Ground state of a quantum graph with two independent loops and four Dirichlet ends

The wires are AB, AE, BC, BD, BE, CE, DF, AO, CO of length 1; DO, EO of length 2. On each, the Hamiltonian is −d²/dx². At an end marked O, ψ = 0. At the vertices A to F, ψ is continuous and its outgoing slopes add up to zero. Bound the lowest level λ₁.

Bounds are rounded outwards (lower ones down, upper ones up), and the tabulated energies are rounded up. Gaps come from the printed bounds.

The total length is 13, and cutting DF would isolate a part from O, so rearrangement onto an interval with one free end gives λ₁ ≥ π²/676 ≥ 0.0146.

The torsion function w solves −w″ = 1. Its vertex values, named after the vertices, obey Σ(own − neighbour's)/ℓ = Σℓ/2, summed over a vertex's wires, of lengths ℓ:

6A − 2B − 2E = 3
−A + 4B − C − D − E = 2
−2B + 6C − 2E = 3
−2B + 5D − 2F = 4
−2A − 2B − 2C + 7E = 5
−2D + 2F = 1

So (A, B, C, D, E, F) = (260, 343, 260, 372, 308, 415)/86.

wire | ℓ | w, with x from the first end | maximum | ∫w | ∫w²
AB | 1 | 130/43 + 63x/43 − x²/2 | 3.988 at B | 3.589 | 12.961
AE | 1 | 130/43 + 91x/86 − x²/2 | 154/43 at E | 3.386 | 11.490
BC | 1 | 343/86 − 20x/43 − x²/2 | 3.988 at B | 3.589 | 12.961
BD | 1 | 343/86 + 36x/43 − x²/2 | 4.339 at x = 36/43 | 4.240 | 17.991
BE | 1 | 343/86 + 4x/43 − x²/2 | 3.993 at x = 4/43 | 3.868 | 14.978
CE | 1 | 130/43 + 91x/86 − x²/2 | 154/43 at E | 3.386 | 11.490
DF | 1 | 186/43 + x − x²/2 | 4.826 at F | 4.659 | 21.728
AO | 1 | 130/43 − 217x/86 − x²/2 | 130/43 at A | 1.595 | 3.307
CO | 1 | 130/43 − 217x/86 − x²/2 | 130/43 at C | 1.595 | 3.307
DO | 2 | 186/43 − 50x/43 − x²/2 | 186/43 at D | 4.992 | 15.624
EO | 2 | 154/43 − 34x/43 − x²/2 | 154/43 at E | 4.248 | 11.205

For a positive function, the least value of −w″/w is a lower bound (Barta), so λ₁ ≥ 1/max w ≥ 0.2072. As a trial state, w gives λ₁ ≤ ∫w/∫w² ≈ 39.147/137.04, at most 0.2857.

A bound on λ₂ comes from the trace of the Green function. Between vertices it is the inverse R of the conductance matrix, and 258R has the lower triangle

A: 139
B: 81 153
C: 53 81 139
D: 54 102 54 240
E: 78 90 78 60 144
F: 54 102 54 240 60 498

Setting ψ = 0 at all vertices lowers no level, and reduces Σ1/λₙ by T = Σℓ(Rᵤᵤ + Rᵤᵥ + Rᵥᵥ)/3 = (373 + 361 + 373 + 495 + 387 + 361 + 978 + 139 + 139 + 480 + 288)/774 = 243/43. It leaves the lowest levels π²/4 and π²/4. So 1/λ₁ ≤ T + 4/π², or λ₁ ≥ 0.1651, and 1/λ₂ ≤ T + 8/π² − 1/0.2857, or λ₂ ≥ 0.337.

The energy of w is 39.147/137.04 ≈ 0.28566, and its variance is 13/137.04 − 0.28566² ≈ 0.01326. Temple's bound is 0.28566 − 0.01326/(0.337 − 0.28566), so λ₁ ≥ 0.0273, no better than Barta's 0.2072. Each further step solves −v″ = w and replaces w by v. The table gives its energy and variance, and Temple's bound both with λ₂ ≥ 0.337 and with λ₂ ≥ 0.73, which an exact count of levels proves.

step | upper | variance | lower, with 0.337 | with 0.73 | smaller gap/upper | time so far
1 | 0.28566 | 0.01326 | 0.0273 | 0.2558 | 10% | <1 ms
2 | 0.281817 | 0.000182 | 0.27851 | 0.28141 | 0.14% | 2 ms
3 | 0.281541 | 2.07×10⁻⁵ | 0.281167 | 0.281494 | 0.017% | 4 ms
4 | 0.28150183 | 3.0×10⁻⁶ | 0.2814477 | 0.2814951 | 0.0024% | 6 ms